Consistent marginals for the spin-½ XXZ chain with a field along z and off-diagonal exchange

Each site n ∈ ℤ has a spin Sₙ of length ½ (ħ = 1), and

H = Σₙ [SˣₙSˣₙ₊₁ + SʸₙSʸₙ₊₁ + 2 SᶻₙSᶻₙ₊₁ − Sᶻₙ + 0.25 (SᶻₙSˣₙ₊₁ + SˣₙSᶻₙ₊₁)].

Bound the ground-state energy per site, e, by requiring a cluster's density matrix to look translation invariant.

Gaps and percentages come from the printed, rounded numbers.

On S₁S₂S₃, sharing each term equally among its copies gives

K = (1/2) (Sˣ₁Sˣ₂ + Sʸ₁Sʸ₂ + Sˣ₂Sˣ₃ + Sʸ₂Sʸ₃) + Sᶻ₁Sᶻ₂ + Sᶻ₂Sᶻ₃ − (1/3) (Sᶻ₁ + Sᶻ₂ + Sᶻ₃) + (1/8) (Sᶻ₁Sˣ₂ + Sˣ₁Sᶻ₂ + Sᶻ₂Sˣ₃ + Sˣ₂Sᶻ₃),

whose translates add up to H. The lowest of the 8 levels of K is −0.8528. So e ≥ −0.853 (bounds are verified and rounded outwards). Averaged over translations, the true state has the same reduced density matrix (marginal) on S₁S₂ and S₂S₃, and minimizing ⟨K⟩ under that condition raises the bound to −0.717. To see what matters, each row below requires one more operator to have the same mean on all its copies in the cluster. Each was picked for its gain and simplicity, from up to 13 tried at that step.

operator | copies' means in the previous optimal density matrix | e ≥ | part of the full gain so far
Sᶻₙ | 0.40, −0.29, 0.40 | −0.729 | 91%
Sˣₙ | −0.26, 0.08, −0.26 | −0.717 | 100%

The multipliers of these conditions add terms that cancel between translates. Rounded, they give the certificate

K′ = 0.5 (Sˣ₁Sˣ₂ + Sʸ₁Sʸ₂) + 0.5 (Sˣ₂Sˣ₃ + Sʸ₂Sʸ₃) + Sᶻ₁Sᶻ₂ + Sᶻ₂Sᶻ₃ − 0.2 Sᶻ₁ − 0.6 Sᶻ₂ − 0.2 Sᶻ₃ + 0.125 (Sᶻ₁Sˣ₂ + Sˣ₁Sᶻ₂) + 0.125 (Sᶻ₂Sˣ₃ + Sˣ₂Sᶻ₃) − 0.02 Sˣ₁ + 0.04 Sˣ₂ − 0.02 Sˣ₃.

The lowest of the 8 levels of K′ is −0.7237. So e ≥ −0.724. The last row's −0.717 uses the multipliers before rounding, in a separate certificate.

On S₁…S₄, equal shares give −0.7311, and equal marginals on S₁S₂S₃ and S₂S₃S₄ give −0.6866.

operator | copies' means in the previous optimal density matrix | e ≥ | part of the full gain so far
SˣₙSˣₙ₊₁ + SʸₙSʸₙ₊₁ | −0.42, −0.13, −0.42 | −0.6955 | 80%
SᶻₙSᶻₙ₊₁ | −0.159, −0.181, −0.159 | −0.6873 | 98%

Rounded, the multipliers of these conditions give

K″ = 0.06 (Sˣ₁Sˣ₂ + Sʸ₁Sʸ₂) + 0.88 (Sˣ₂Sˣ₃ + Sʸ₂Sʸ₃) + 0.06 (Sˣ₃Sˣ₄ + Sʸ₃Sʸ₄) + 1.02 Sᶻ₁Sᶻ₂ − 0.04 Sᶻ₂Sᶻ₃ + 1.02 Sᶻ₃Sᶻ₄ − 0.24 Sᶻ₁ − 0.26 Sᶻ₂ − 0.26 Sᶻ₃ − 0.24 Sᶻ₄ + 0.08 (Sᶻ₁Sˣ₂ + Sˣ₁Sᶻ₂) + 0.09 (Sᶻ₂Sˣ₃ + Sˣ₂Sᶻ₃) + 0.08 (Sᶻ₃Sˣ₄ + Sˣ₃Sᶻ₄).

The lowest of the 16 levels of K″ is −0.6875. So e ≥ −0.6875. The last row's −0.6873 uses the multipliers before rounding, and the full −0.6866 uses all the conditions, in separate certificates.

Matrix-product states of bond dimension χ give e ≤ −0.626 (χ = 2), −0.638 (χ = 4) and −0.639 (χ = 8 to 32). The best product state found has −0.521, so the correlation energy is about 0.118. The table's three lower bounds impose no condition, equal means for the terms of H, and equal marginals. The gap from the third to −0.639 is given relative to the correlation energy.

cluster | states | no condition | terms of H | marginals | gap | time
S₁S₂ | 4 | −1 | −1 | −1 | 306% | 0.4 s
S₁S₂S₃ | 8 | −0.853 | −0.729 | −0.717 | 66% | 0.02 s
S₁…S₄ | 16 | −0.7311 | −0.6872 | −0.6866 | 40% | 0.03 s
S₁…S₅ | 32 | −0.765 | −0.673 | −0.663 | 20% | 0.04 s
S₁…S₆ | 64 | −0.690 | −0.660 | −0.655 | 14% | 0.2 s
S₁…S₇ | 128 | −0.725 | −0.659 | −0.653 | 12% | 3 s

Hence −0.653 ≤ e ≤ −0.639. The lower bound comes from the marginals on S₁…S₇, by a separate certificate that is not printed. On S₁…S₇, operators outside H close 30% of the gap left at −0.659.

uncertified mean | optimum on 3 spins | on 7 | trial state
SˣₙSˣₙ₊₁ + SʸₙSʸₙ₊₁ | −0.305 | −0.274 | −0.250
SᶻₙSᶻₙ₊₁ | −0.168 | −0.153 | −0.163
Sᶻₙ | 0.066 | 0.071 | 0.054
SᶻₙSˣₙ₊₁ + SˣₙSᶻₙ₊₁ | −0.035 | −0.003 | −0.036
Sˣₙ | −0.028 | 0.006 | −0.018

The optimum has entropy 0.86 bits on S₁S₂S₃ but 1.17 on S₁S₂, a drop that no translation-invariant state can have. On S₁…S₇ the drop is 0.99 bits.

With coefficient g on O = SᶻₙSˣₙ₊₁ + SˣₙSᶻₙ₊₁, equal marginals within S₁…S₆ and freshly optimized trial states with χ ≤ 16 give:

g | e ≥ | e ≤ | product state | gap | ⟨O⟩ at the optimum | in the trial state
0.125 | −0.654 | −0.636 | −0.506 | 14% | −0.005 | −0.017
0.25 | −0.655 | −0.639 | −0.521 | 14% | −0.023 | −0.036
0.375 | −0.660 | −0.645 | −0.542 | 15% | −0.051 | −0.061
0.5 | −0.668 | −0.655 | −0.567 | 15% | −0.076 | −0.090
0.75 | −0.6917 | −0.6837 | −0.6219 | 13% | −0.118 | −0.133